A hexagon in the magnetic field B = 0.4

The vertices are (5, 0), (9, 1), (5, 7), (1, 7), (0, 2) and (0, 1). Bound the lowest eigenvalue λ₁ of the continuum (−i∇ − A)², with curl A = B and hard walls.

Bounds, including that on |A|, are rounded outwards (lower ones down, upper ones up). Percentages come from the printed bounds.

The flux is 0.4×44/2π = 2.80 quanta. Take A = B(−0.6y + 2.2, 0.4x − 1.8).

corner | A/B | squared
(5, 0) | (2.2, 0.2) | 4.88
(9, 1) | (1.6, 1.8) | 5.8
(5, 7) | (−2, 0.2) | 4.04
(1, 7) | (−2, −1.4) | 5.96
(0, 2) | (1, −1.8) | 4.24
(0, 1) | (1.6, −1.8) | 5.8

So |A| ≤ 2.45B, and by the triangle inequality no √λₙ moves faster than 2.45 per unit of B. If the bound so carried for level n exceeds Ritz value n − 1, Lehmann–Goerisch restores tight lower bounds below n. Each step thus spends at least one level. At B = 0, where Lehmann–Goerisch starts the chain from Liu's bound on a higher level, 0.45930 ≤ λ₁ ≤ 0.45931. Each row carries one bound to the next field, checks it against the Ritz value below it, and encloses λ₁ there.

at the old B | new B | carried bound | Ritz | λ₁
λ₁₈ ≥ 6.404 | 0.024 | (√6.404 − 0.0588)² ≥ 6.109 | λ₁₇ ≤ 6.038 | 0.4596 to 0.4598
λ₁₇ ≥ 5.978 | 0.032 | (√5.978 − 0.0196)² ≥ 5.882 | λ₁₆ ≤ 5.802 | 0.4600 to 0.4601
λ₁₆ ≥ 5.754 | 0.05 | (√5.754 − 0.0441)² ≥ 5.544 | λ₁₅ ≤ 5.500 | 0.4610 to 0.4611
λ₁₅ ≥ 5.451 | 0.062 | (√5.451 − 0.0294)² ≥ 5.314 | λ₁₄ ≤ 5.269 | 0.4619 to 0.4620
λ₁₄ ≥ 5.220 | 0.094 | (√5.220 − 0.0784)² ≥ 4.867 | λ₁₃ ≤ 4.831 | 0.4653 to 0.4654
λ₁₃ ≥ 4.793 | 0.126 | (√4.793 − 0.0784)² ≥ 4.455 | λ₁₂ ≤ 4.424 | 0.4701 to 0.4702
λ₁₂ ≥ 4.393 | 0.154 | (√4.393 − 0.0686)² ≥ 4.110 | λ₁₁ ≤ 4.078 | 0.4754 to 0.4755
λ₁₁ ≥ 4.056 | 0.17 | (√4.056 − 0.0392)² ≥ 3.899 | λ₁₀ ≤ 3.867 | 0.4789 to 0.4791
λ₁₀ ≥ 3.849 | 0.192 | (√3.849 − 0.0539)² ≥ 3.640 | λ₉ ≤ 3.614 | 0.4843 to 0.4844
λ₉ ≥ 3.593 | 0.25 | (√3.593 − 0.1421)² ≥ 3.074 | λ₈ ≤ 3.050 | 0.5015 to 0.5016
λ₈ ≥ 3.038 | 0.286 | (√3.038 − 0.0882)² ≥ 2.738 | λ₇ ≤ 2.714 | 0.5143 to 0.5144
λ₇ ≥ 2.708 | 0.3 | (√2.708 − 0.0343)² ≥ 2.596 | λ₆ ≤ 2.584 | 0.5198 to 0.5199
λ₆ ≥ 2.564 | 0.374 | (√2.564 − 0.1813)² ≥ 2.016 | λ₅ ≤ 2.001 | 0.5522 to 0.5524
λ₅ ≥ 1.995 | 0.4 | (√1.995 − 0.0637)² ≥ 1.819 | λ₄ ≤ 1.784 | 0.565208 to 0.565218

After 14 steps with 496 quintic functions (2.3 s), 0.565208 ≤ λ₁ ≤ 0.565218, a width of 0.0094% of the magnetic shift, which is about 0.565218 − 0.45930 = 0.105918. Also 0.9048 ≤ λ₂ ≤ 0.9049 and 1.365 ≤ λ₃ ≤ 1.366. The Landau bound λ₁ ≥ B reaches 71% of λ₁, and the diamagnetic bound, which is the field-free 0.45930, reaches 81%. Uncertified, the field-free state has the position covariance C ≈ [1.53, −0.23; −0.23, 1.39], so its shift B² det C/tr C ≈ 0.114 in the best linear gauge is 1.08 times the true one.